Density-matrix bounds for H₂BSeH as B–Se–H3 bends, (8e, 7o)

The model geometry is planar Cs, with these bond lengths in Å: B–Se 1.90; B–H1 1.20; B–H2 1.20; Se–H3 1.47. Angles: H1–B–Se 116°, H2–B–Se 121°, H3–Se–B 98°. Dihedral: H1–B–Se–H3 180°. From there the angle B–Se–H3 is set to θ = 75°, 90°, 105°, 120°, 135°, 150°, 165° and 180°, the two arms turning rigidly in the molecular plane. At each point H is the Coulomb Hamiltonian of 8 electrons in the 7 natural orbitals of a ¹A′ CASSCF/cc-pVDZ solution, with 17 inner orbitals (13 a′, 4 a″) kept full. This finite model is defined by its integrals in double precision, and its lower bounds say nothing about the continuum.

Orbitals at 105° (Cs labels; main atomic weights; outer means beyond the valence shells):
1 (a′): mainly s; Se 4s 77%, B 2p 13%
2 (a″): π(B–Se); Se 4p 87%, B 2p 13%
3 (a′): σ(B–Se, Se–H3); Se 4p 73%, H3 1s 11%
4 (a′): σ(B–Se, Se–H3); Se 4p 51%, H3 1s 30%
5 (a′): σ*(Se–H3); Se 4p 46%, H3 1s 42%
6 (a″): partly outer
7 (a′): σ*(B–Se); B 2p 22%, Se 4p 22%, B 2s 14%, non-valence 24%

E(θ) is H's lowest singlet eigenvalue, in millihartree (mEh) from −2426.248 hartree. The correlation energy will mean its depth below the restricted Hartree–Fock solution of H that is reached from Φ, the closed-shell determinant of these orbitals with most weight in that state. How do the lower bounds hold up along this path, and do MP2 or coupled cluster fall below them?

Energy bounds are rounded outwards (lower ones down, upper ones up), and MP2, CCSD and CCSD(T) energies towards E. The bounds' gaps, and the percentages that follow, come from the printed numbers.

⟨H⟩ is linear in the one- and two-electron density matrices (the moments), so its minimum under conditions that every state obeys is a lower bound, here certified in interval arithmetic. The minimizing moments are called the optimum. With annihilators a, occupations n = a†a and their total N, ⟨B†B⟩ ≥ 0 for any linear combination B of monomials aa (D), a†a† (Q) or a†a (G). For aaa (T1) or a†aa (T2), the three-electron terms cancel in ⟨B†B + BB†⟩ ≥ 0. The moments are spin-invariant, and obey the sum rules ⟨X(N − 8)⟩ = ⟨XS_z⟩ = 0 for X = 1 or a†a.

Full CI gives the trial state Ψ (¹A′), which is numerically exact, so the gaps below are the lower bounds' own slack.
θ | natural occupations | weight of Φ | correlation energy | E ≤
75° | 2.00 1.98 1.97 1.97 0.04 0.03 0.02 | 0.96 | 56.2 | −39.819
90° | 2.00 1.98 1.97 1.97 0.04 0.03 0.02 | 0.96 | 52.7 | −51.573
105° | 2.00 1.98 1.97 1.97 0.03 0.03 0.02 | 0.96 | 51.9 | −52.042
120° | 1.99 1.98 1.98 1.97 0.03 0.03 0.03 | 0.96 | 52.8 | −41.930
135° | 1.99 1.98 1.97 1.97 0.04 0.03 0.02 | 0.96 | 54.4 | −22.663
150° | 1.99 1.98 1.97 1.96 0.04 0.03 0.02 | 0.95 | 55.9 | 2.909
165° | 1.99 1.98 1.97 1.96 0.05 0.03 0.02 | 0.95 | 56.2 | 28.999
180° | 1.99 1.98 1.97 1.96 0.05 0.03 0.02 | 0.96 | 55.1 | 43.011

Lower bounds, with each gap as a share of the correlation energy:
θ | DQ | DQG | DQG+T1 | DQG+T1+T2
75° | −219.3 (319%) | −46.33 (12%) | −42.06 (4.0%) | −39.957 (0.25%)
90° | −182.3 (248%) | −57.99 (12%) | −53.78 (4.2%) | −51.698 (0.24%)
105° | −183.0 (252%) | −58.83 (13%) | −54.38 (4.5%) | −52.186 (0.28%)
120° | −190.3 (281%) | −49.16 (14%) | −44.42 (4.7%) | −42.092 (0.31%)
135° | −186.5 (301%) | −30.35 (14%) | −25.38 (5.0%) | −22.841 (0.33%)
150° | −173.2 (315%) | −5.24 (15%) | 0.06 (5.1%) | 2.715 (0.35%)
165° | −161.6 (339%) | 20.83 (15%) | 26.17 (5.0%) | 28.788 (0.38%)
180° | −169 (385%) | 36.97 (11%) | 40.69 (4.2%) | 42.827 (0.33%)
mean seconds | 0.06 | 0.1 | 0.2 | 1.6

Next is the DQG optimum, uncertified. An eigenvalue is the least value of a condition's mean square over B with coefficients of norm 1 (– if above −10⁻⁵).
θ | DQG gap | largest difference from Ψ's occupations | T1 eigenvalue | T2 eigenvalue | gap closed by T1
75° | 6.511 | 0.0053 | −0.0056 | −0.0089 | 66%
90° | 6.417 | 0.0052 | −0.0052 | −0.0089 | 66%
105° | 6.788 | 0.0058 | −0.0056 | −0.0090 | 66%
120° | 7.23 | 0.0061 | −0.0063 | −0.0098 | 66%
135° | 7.687 | 0.0066 | −0.0064 | −0.010 | 65%
150° | 8.149 | 0.0070 | −0.0063 | −0.0098 | 65%
165° | 8.169 | 0.0080 | −0.0058 | −0.0091 | 65%
180° | 6.041 | 0.0093 | −0.0053 | −0.0062 | 62%

At 105°, Ψ has the leading weights |2222000⟩ 0.958, |2220200⟩ 0.0053, |2022020⟩ 0.0051 (digits are occupations of that point's natural orbitals, in order). The DQG optimum violates T2, for example on orbitals 2 [π(B–Se)], 4 [σ(B–Se, Se–H3)], 5 [σ*(Se–H3)], 6 [partly outer] and 7 [σ*(B–Se)]. Take B₁ = a†₆↓a₇↑a₅↓ and B₂ = a†₂↓a₅↓a₄↑ (braces are anticommutators).
rounded mean of | Ψ | DQG
{B₁†, B₁} = n₅↓(1−n₆↓)n₇↑ + (1−n₅↓)n₆↓(1−n₇↑) = n₆↓ − n₅↓n₆↓ + n₅↓n₇↑ − n₆↓n₇↑ | 0.0133 | 0.0121
{B₂†, B₂} = (1−n₂↓)n₄↑n₅↓ + n₂↓(1−n₄↑)(1−n₅↓) | 0.0060 | 0.0015
{B₁†, B₂} = −[n₅↓ + (1−n₅↓)]a†₂↓a†₇↑a₆↓a₄↑ = −a†₂↓a†₇↑a₆↓a₄↑ | 0.0054 | 0.0067
In the last column the cross term's size exceeds the Cauchy–Schwarz limit √(0.0121×0.0015) = 0.0043. For B = B₁ − 2B₂, ⟨B†B + BB†⟩ = 0.0121 + 4×0.0015 − 4×0.0067 = −0.0087, against 0.0157 in Ψ. Alone, this 2×2 block gives E ≥ −58.78, closing 0.7% of the gap.

That optimum also violates T1, for example on orbitals 2 [π(B–Se)], 3 [σ(B–Se, Se–H3)] and 6 [partly outer]. For B = a₆↑a₃↑a₂↑, {B†, B} = n₂↑n₃↑n₆↑ + (1−n₂↑)(1−n₃↑)(1−n₆↑) = 1 − n₂↑ − n₃↑ − n₆↑ + n₂↑n₃↑ + n₂↑n₆↑ + n₃↑n₆↑ has the mean 0.0016 in Ψ, but −0.0016 in that optimum. Alone, this inequality gives E ≥ −58.79, closing 0.6% of the gap.

At 165°, where the DQG gap is largest in mEh, Ψ has the leading weights |2222000⟩ 0.953, |2220200⟩ 0.011, |2202020⟩ 0.0066. The DQG optimum violates T1, for example on orbitals 4 [σ(B–Se, Se–H3)], 5 [σ*(B–Se, Se–H3)] and 7 [partly outer]. For B = a₇↑a₅↑a₄↑, {B†, B} = n₄↑n₅↑n₇↑ + (1−n₄↑)(1−n₅↑)(1−n₇↑) = 1 − n₄↑ − n₅↑ − n₇↑ + n₄↑n₅↑ + n₄↑n₇↑ + n₅↑n₇↑ has the mean 0.0006 in Ψ, but −0.0019 in that optimum. Alone, this inequality gives E ≥ 21.01, closing 2.2% of the gap.

That optimum also violates T2, for example on orbitals 3 [π(B–Se)], 6 [π*(B–Se)] and 7 [partly outer]. For B = a†₇↑a₆↑a₃↑, {B†, B} = n₃↑n₆↑(1−n₇↑) + (1−n₃↑)(1−n₆↑)n₇↑ = n₇↑ + n₃↑n₆↑ − n₃↑n₇↑ − n₆↑n₇↑ has the mean 0.0017 in Ψ, but −0.0018 in that optimum. Alone, this inequality gives E ≥ 20.92, closing 1.1% of the gap.

At 180°, Ψ has the leading weights |2222000⟩ 0.956, |2220200⟩ 0.011, |2202020⟩ 0.0061. The DQG optimum violates T2, for example on orbitals 3 [π(B–Se)], 6 [partly outer] and 7 [outer Se d]. For B = a†₇↑a₆↑a₃↑, {B†, B} = n₃↑n₆↑(1−n₇↑) + (1−n₃↑)(1−n₆↑)n₇↑ = n₇↑ + n₃↑n₆↑ − n₃↑n₇↑ − n₆↑n₇↑ has the mean 0.001 in Ψ, but −0.002 in that optimum. Alone, this inequality, the better of two tried, gives E ≥ 37.25, closing 4.6% of the gap.

MP2, CCSD (iterated from the CISD amplitudes) and CCSD(T) are floating-point values for the same H, on the restricted Hartree–Fock solution that Φ relaxes to.
θ | HOMO–LUMO gap (hartree) | MP2 | CCSD | CCSD(T)
75° | 0.65 | −27.9 | −39.32 | −39.653
90° | 0.67 | −38.4 | −51.18 | −51.452
105° | 0.66 | −39.0 | −51.60 | −51.906
120° | 0.66 | −29.2 | −41.40 | −41.769
135° | 0.64 | −9.9 | −22.02 | −22.471
150° | 0.58 | 15.8 | 3.67 | 3.13
165° | 0.52 | 41.1 | 29.79 | 29.23
180° | 0.50 | 52.3 | 43.66 | 43.22
All the values shown lie above the upper bounds, and so above E.

One point's lower bound and another's upper bound enclose E(180°) − E(105°), which the trial energies put at 95.053.
conditions | at least | at most | width over that
DQG | 36.97 − (−52.042) = 89.012 | 43.011 − (−58.83) = 101.841 | 13%
DQG+T1 | 40.69 − (−52.042) = 92.732 | 43.011 − (−54.38) = 97.391 | 4.9%
DQG+T1+T2 | 42.827 − (−52.042) = 94.869 | 43.011 − (−52.186) = 95.197 | 0.35%
DQG+T1+T2 proves that 105° is the lowest of these points in this orbital space, whereas DQG+T1 cannot rule out 90°.